Making a bootstrap see the offset charge of a loop of three Josephson junctions

Superconducting islands 1 and 2 and the ground, 0, are joined by the junctions 1–0, 1–2 and 2–0. A junction of the default area, 1, has capacitance C and Josephson energy 0.5, in units of e²/2C. A further capacitance 2C joins each of 1–0 and 2–0. H = 4(n − g)ᵀc⁻¹(n − g) + V, where c is the capacitance matrix in units of C, nⱼ = −i ∂/∂φⱼ counts Cooper pairs, with no cut-off, the offset charges are g = (0.5, 0), and
  V = −0.5 cos φ₁ − 0.5 cos φ₂ − 0.5 cos(φ₁ − φ₂).
Bound the ground energy E₀.

Bounds, including those on the charging energy, ε and the shift, are rounded outwards (lower ones down, upper ones up). Gaps and percentages come from the printed numbers.

Here c = [4, −1; −1, 4], so the charging energy at g = 0 is (16n₁² + 8n₁n₂ + 16n₂²)/15. With the offsets it is (16n₁² + 8n₁n₂ + 16n₂² − 16n₁ − 4n₂ + 4)/15. With uⱼ = exp(iφⱼ), n − g has the same commutators as n, so squares alone can't prove more than the ground energy at g = 0. But charges are integers, which makes each of these products P nonnegative:
  n₁(n₁ − 1), n₂(n₂ − 1), (n₁ + n₂)(n₁ + n₂ − 1), (n₁ − n₂)(n₁ − n₂ − 1)

Subtracting
  0.4n₁(n₁ − 1)
leaves the charging energy (10n₁² + 8n₁n₂ + 16n₂² − 10n₁ − 4n₂ + 4)/15, which is at least 0.1 for all real n. Its offset can only raise the energy, so E₀ ≥ 0.1 + min ε, where ε is the local energy of any exp F under (10n₁² + 8n₁n₂ + 16n₂²)/15 + V. Take
  F = 0.49 cos φ₁ + 0.32 cos φ₂ + 0.28 cos(φ₁ − φ₂)
  ∂₁F = −0.49 sin φ₁ − 0.28 sin(φ₁ − φ₂)
  ∂₂F = −0.32 sin φ₂ + 0.28 sin(φ₁ − φ₂)
  ε = (−27253 − 36752 cos φ₁ − 32032 cos φ₂ + 12005 cos 2φ₁ + 6272 cos(φ₁ + φ₂) − 30872 cos(φ₁ − φ₂) + 8192 cos 2φ₂ + 8232 cos(2φ₁ − φ₂) + 10752 cos(φ₁ − 2φ₂) + 7056 cos(2φ₁ − 2φ₂))/150000
A sum of squares proves ε ≥ −0.62, so E₀ ≥ −0.52. On the charge states (0, 0), (0, 1), (1, −1), (1, 0), (1, 1),
  H = [4/15, −0.25, −0.25, −0.25, 0; −0.25, 16/15, 0, −0.25, −0.25; −0.25, 0, 16/15, −0.25, 0; −0.25, −0.25, −0.25, 4/15, −0.25; 0, −0.25, 0, −0.25, 1.6],
and the vector (0.93, 0.42, 0.38, 1, 0.2) gives E₀ ≤ −0.21.

Level L imposes ⟨O†O⟩ ≥ 0 on products of up to L of V's exponentials, or up to L − 1 and one charge, and ⟨O†PO⟩ ≥ 0 on products of up to L − 1. The duals are checked exactly. The gap is the distance to the best upper bound, relative to the shift E₀(g) − E₀(0) ≈ 0.0546.

L | free moments | lower bound without P | with P | gap | seconds
1 | 20 | −0.535 | −0.512 | 3.5 | 0.03
2 | 98 | −0.38983 | −0.33303 | 0.24 | 0.4
3 | 248 | −0.3753 | −0.3210 | 0.022 | 8

A trial state with all |nⱼ| ≤ 15 gives E₀ ≤ −0.3198. At g = 0, the last bound without P and a similar trial state put E₀(0) in [−0.3753, −0.3744], so the shift lies in [0.0534, 0.0555]. At level 2 the heaviest term with P is about 0.52 O†PO, with P = n₁(n₁ − 1) and O ≈ 1 − 0.1u₁ − 0.1u₁⁻¹ − 0.1u₁u₂⁻¹ − 0.1u₁⁻¹u₂, rounded to tenths and without any smaller terms.

kept at level 2 (selected cases) | lower bound | part of the full gain
no P | −0.38983 | 0%
only ⟨P⟩ ≥ 0 | −0.37970 | 17.8%
only single islands' P | −0.33650 | 93.9%
only P = n₁(n₁ − 1) | −0.33650 | 93.9%
only P = n₂(n₂ − 1) | −0.38983 | 0%
only P = (n₁ + n₂)(n₁ + n₂ − 1) | −0.36274 | 47.7%
everything | −0.33303 | 100%

The last optimum without P has ⟨n⟩ = g, and its least ⟨P⟩ is ⟨n₁(n₁ − 1)⟩ = −0.071, which no integer charge allows.

As the first offset varies:

g₁ | E₀, from level 2 and a trial state
0 | [−0.390, −0.374]
0.1 | [−0.388, −0.369]
0.2 | [−0.378, −0.357]
0.3 | [−0.359, −0.340]
0.4 | [−0.341, −0.325]